Certified correlations of a spin-(½, ½, 1) Heisenberg strip with three sites, one triangle and one pentagon per cell

Each cell n ∈ ℤ has spins aₙ, bₙ and cₙ of lengths ½, ½ and 1 (ħ = 1), and

H = Σₙ [aₙ·bₙ + aₙ·aₙ₊₁ + aₙ·bₙ₊₁ + bₙ·cₙ + cₙ·aₙ₊₂].

Bound the mean of O = bₙ·cₙ, averaged over n, in every ground state, and then other correlations.

Bounds are rounded outwards (lower ones down, upper ones up). Widths come from the printed bounds.

The spectrum of O runs from −1 to 0.5. A matrix-product state of bond dimension χ = 48 has energy at most U = −2.1875 per cell. A ground state of H is a trial state for H + tΣₙO, so if that operator's energy is at least L(t), then t⟨O⟩ ≥ L(t) − U.

For t = −1, that operator is the sum of the translates of

K = a₃·b₃ + a₂·a₃ + a₂·b₃ + c₁·a₃.

The cluster also holds b₂ and c₂, which this operator leaves free but the sectors count. The lowest sectors of K begin at −1.75 for total spin 0, −1.75 for 1 and −1.75 for 2. So ⟨O⟩ ≤ (−1.75 + 2.1875)/(−1) ≤ −0.437.

Averaged over translations, any state's density matrix on the consecutive sites c₁, a₂, b₂, c₂, a₃, b₃, c₃, a₄, b₄ (written c₁…b₄) has equal marginals on its first and last six spins. Minimizing the energy over all such matrices, at round values of t picked with hindsight from the optimization below, gives:

t | L(t) | ⟨O⟩
−2 | −1.857 | ≤ −0.165
−1 | −1.387 | ≤ −0.800
−0.5 | −1.796 | ≤ −0.783
5 | −7.178 | ≥ −0.999
10 | −12.165 | ≥ −0.998
20 | −22.156 | ≥ −0.999

With t optimized for each side, and shown rounded, the interval closes as follows. Each row rests on separate certificates, which are not printed. At infinite t, H drops out, which leaves a bound on O alone, such as an end of its spectrum. Widths are fractions of the operator's spectral range.

best cluster tried of each length, by L(0) | L(0) | best t (lower, upper) | ⟨O⟩ | width | time
c₁…b₃ | −2.75001 | ∞, −1.0 | −1 to −0.437 | 38% | 0.1 s
c₁…c₃ | −2.334 | 76, −0.69 | −1 to −0.511 | 33% | 0.2 s
c₁…a₄ | −2.322 | 9.1, −0.643 | −0.998 to −0.519 | 32% | 0.3 s
c₁…b₄ | −2.260 | 7.8, −0.839 | −0.998 to −0.818 | 12% | 1 s

Without any U, c₁…b₄ allows −1 to 0.5; with U = −1.291 (χ = 1), −1 to 0.096; with U = −1.637 (χ = 2), −1 to −0.253; with U = −2.085 (χ = 4), −1 to −0.706; with U = −2.14 (χ = 8), −1 to −0.764.

The same method bounds other means. The last two columns, from the density matrix that gives L(0) and from the trial state, are uncertified.

operator | spectral range | proved on c₁…b₄ | width | at L(0) | trial state
aₙ·bₙ | 1 | −0.321 to 0.085 | 41% | −0.114 | −0.120
aₙ·aₙ₊₁ | 1 | −0.271 to 0.065 | 34% | −0.085 | −0.089
aₙ·bₙ₊₁ | 1 | −0.360 to −0.036 | 32% | −0.195 | −0.133
bₙ·cₙ | 1.5 | −0.998 to −0.818 | 12% | −0.945 | −0.938
cₙ·aₙ₊₂ | 1.5 | −0.991 to −0.752 | 16% | −0.921 | −0.907
cₙ·aₙ₊₁ | 1.5 | −0.181 to 0.315 | 33% | 0.074 | 0.084
aₙ·cₙ | 1.5 | −0.262 to 0.425 | 46% | 0.141 | 0.126
bₙ·aₙ₊₁ | 1 | −0.162 to 0.118 | 28% | −0.005 | −0.009
cₙ·bₙ₊₁ | 1.5 | −0.243 to 0.247 | 33% | −0.001 | −0.002

These averages over n have consequences. The spins bₙ and cₙ are entangled for at least some n, as −0.818 < −0.5, the limit for separable states. The spins cₙ and aₙ₊₂ are entangled for at least some n, as −0.752 < −0.5. The signs of ⟨aₙ·bₙ⟩, ⟨aₙ·aₙ₊₁⟩, ⟨cₙ·aₙ₊₁⟩, ⟨aₙ·cₙ⟩, ⟨bₙ·aₙ₊₁⟩ and ⟨cₙ·bₙ₊₁⟩ stay open.